Nine strictly correlated electrons in a dome-shaped cloud with a dome-shaped core

In continuous three-dimensional space, nine electrons have a density ρ that is the sum of a part ∝ (1 − r²/4)² for r < 2, holding 0.5, and a part ∝ (1 − r²/36)³ for r < 6, holding 8.5. Pairs at distance d repel with w = 1/d. V is the least mean repulsion of any plan, a joint distribution of the 9 positions with density ρ.

Bounds on V are rounded outwards (lower ones down, upper ones up), and percentages come from the printed numbers unless stated otherwise.

A first bound uses only ∫r²ρ = 0.5·(4/3) + 8.5·(108/11) = 2776/33. As Σ_{i<j} d² = 9Σ|r_i|² − |Σr_i|², the mean d² of the 36 pairs is at most (1/4)·(2776/33) ≈ 21.0, and since w is falling and convex in d², V is at least 36 times w at that d²: V ≥ 7.85.

Upper bounds. The mean number N(r) within r is 1, 2, … at r = 1.38, 1.91, 2.34, 2.71, 3.05, 3.39, 3.77, 4.25. Cut ρ into 1800 thin shells of equal weight, deal them into 200 equally likely configurations, optimize each one's angles and rotate it at random. Placing electrons at N(r) = t, 1 + t, 2 + t, … for 0 < t < 1 gives V ≤ 9.0399, the zigzag t, 2 − t, 2 + t, 4 − t, 4 + t, … gives 9.0134, and annealing the deal gives 9.0084 (4 s).

Lower bounds. Suppose w ≥ g = u(r) + u(r′) + Σ_{l≤L} K_l(r, r′) P_l(cos θ) at all radii and mutual angles θ, where each kernel K_l is positive semidefinite. Summed over all pairs and self-pairs, its term is a sum of squared multipole moments, which average at least those of ρ (zero for l > 0). So V ≥ 8∫ρu + ½∬ρρK₀ − ½Σ∫ρK_l(r, r). A semidefinite program finds g in 18 radial splines, and interval arithmetic checks it everywhere, lowering it slightly where needed. Gaps to the best plan are relative to its repulsion:
L | unknowns | V ≥ | gap | time | g at r = r′ = 2.9
0 | 171 | 6.8178 | 24% | 5 s | 0.172
1 | 342 | 8.6713 | 3.7% | 6 s | 0.242 + 0.098 cos θ
2 | 513 | 8.9481 | 0.67% | 8 s | 0.263 + 0.130 cos θ + 0.040 P₂
3 | 684 | 8.9937 | 0.16% | 8 s | 0.275 + 0.152 cos θ + 0.064 P₂ + 0.016 P₃
4 | 855 | 8.9938 | 0.16% | 9 s | 0.275 + 0.151 cos θ + 0.064 P₂ + 0.016 P₃
Terms of g under 0.0005 in size are left out.

So 8.9938 ≤ V ≤ 9.0084. What follows is uncertified. In the best plan, multipole fluctuations account for 6% of the unrounded gap (l = 1), 19% (l = 2) and 4% (l = 3). The rest is any other l, w − g on the plan's pairs, and discretization.

The bound's derivative approximates the Kantorovich potential v = δV/δρ; a trap −v would balance the repulsion. The last three columns are averages over the best plan, for an electron at r and for the count within r:
r | N(r) | ρ | v − v(4.9) | r² × outward force | distance to nearest neighbour | count's variance
0.75 | 0.20 | 0.11 | 1.45 | 0.13 | 2.4 | 0.16
1.1 | 0.57 | 0.087 | 1.36 | 0.38 | 2.5 | 0.25
1.6 | 1.39 | 0.058 | 1.18 | 0.98 | 2.5 | 0.24
2.1 | 2.41 | 0.042 | 0.980 | 1.86 | 2.7 | 0.41
2.4 | 3.15 | 0.037 | 0.855 | 2.41 | 2.7 | 0.36
2.7 | 3.98 | 0.031 | 0.732 | 2.98 | 2.9 | 0.20
3 | 4.86 | 0.026 | 0.612 | 3.54 | 3.0 | 0.13
3.3 | 5.73 | 0.021 | 0.497 | 4.05 | 3.2 | 0.45
3.6 | 6.56 | 0.016 | 0.389 | 4.51 | 3.2 | 0.55
4 | 7.52 | 0.011 | 0.256 | 5.05 | 3.3 | 0.26
4.5 | 8.38 | 0.0052 | 0.106 | 5.66 | 3.6 | 0.24
4.9 | 8.78 | 0.0023 | 0 | 6.06 | 3.9 | 0.17

How closely the rounded series for g follow w at r = r′ = 2.9 (rounded and not yet lowered, they can slightly exceed it):
θ | w | L = 1 | L = 2 | L = 4
15° | 1.321 | 0.337 | 0.425 | 0.491
30° | 0.666 | 0.327 | 0.401 | 0.451
45° | 0.451 | 0.311 | 0.365 | 0.395
60° | 0.345 | 0.291 | 0.323 | 0.336
75° | 0.283 | 0.267 | 0.281 | 0.283
90° | 0.244 | 0.242 | 0.243 | 0.243
105° | 0.217 | 0.217 | 0.213 | 0.216
120° | 0.199 | 0.193 | 0.193 | 0.199
150° | 0.178 | 0.157 | 0.175 | 0.179
180° | 0.172 | 0.144 | 0.173 | 0.172

Each program's dual is a relaxed pair distribution. In any plan 9 + 2⟨Σ_{i<j} P_l(cos θ)⟩ is a mean square, but these distributions need to keep it nonnegative only for l ≤ L:
l | L = 1 | L = 2 | L = 4 | plan
1 | 0.3 | 0.2 | 0.1 | 0.1
2 | −23 | 1.0 | 1.4 | 0.9
3 | 21 | −13 | 0.4 | 0.1
4 | 27 | 36 | 13 | 15
5 | −3 | 0.6 | 20 | 13
6 | −0.9 | 17 | 7 | 7

Some of the plan's configurations, as radii and angles from the outermost, with their repulsion before rounding:
5.4 at 0°, 3.5 at 151°, 3.2 at 115°, 3.2 at 115°, 2.7 at 80°, 2.7 at 79°, 2.5 at 70°, 1.9 at 40°, 0.59 at 171°: repulsion 9.00
4.9 at 0°, 3.8 at 142°, 3.5 at 125°, 3.2 at 103°, 2.9 at 90°, 2.5 at 74°, 2.2 at 67°, 1.8 at 45°, 0.87 at 177°: repulsion 8.99
4.6 at 0°, 4.0 at 138°, 3.9 at 126°, 3.1 at 98°, 3.0 at 96°, 2.2 at 71°, 2.2 at 69°, 1.7 at 48°, 1.0 at 179°: repulsion 8.99
4.5 at 0°, 4.1 at 137°, 3.9 at 120°, 3.2 at 99°, 3.0 at 94°, 2.2 at 73°, 2.1 at 69°, 1.6 at 48°, 1.2 at 179°: repulsion 8.99
4.3 at 0°, 4.2 at 137°, 3.6 at 109°, 3.6 at 108°, 2.7 at 85°, 2.6 at 83°, 1.9 at 68°, 1.4 at 46°, 1.3 at 178°: repulsion 8.99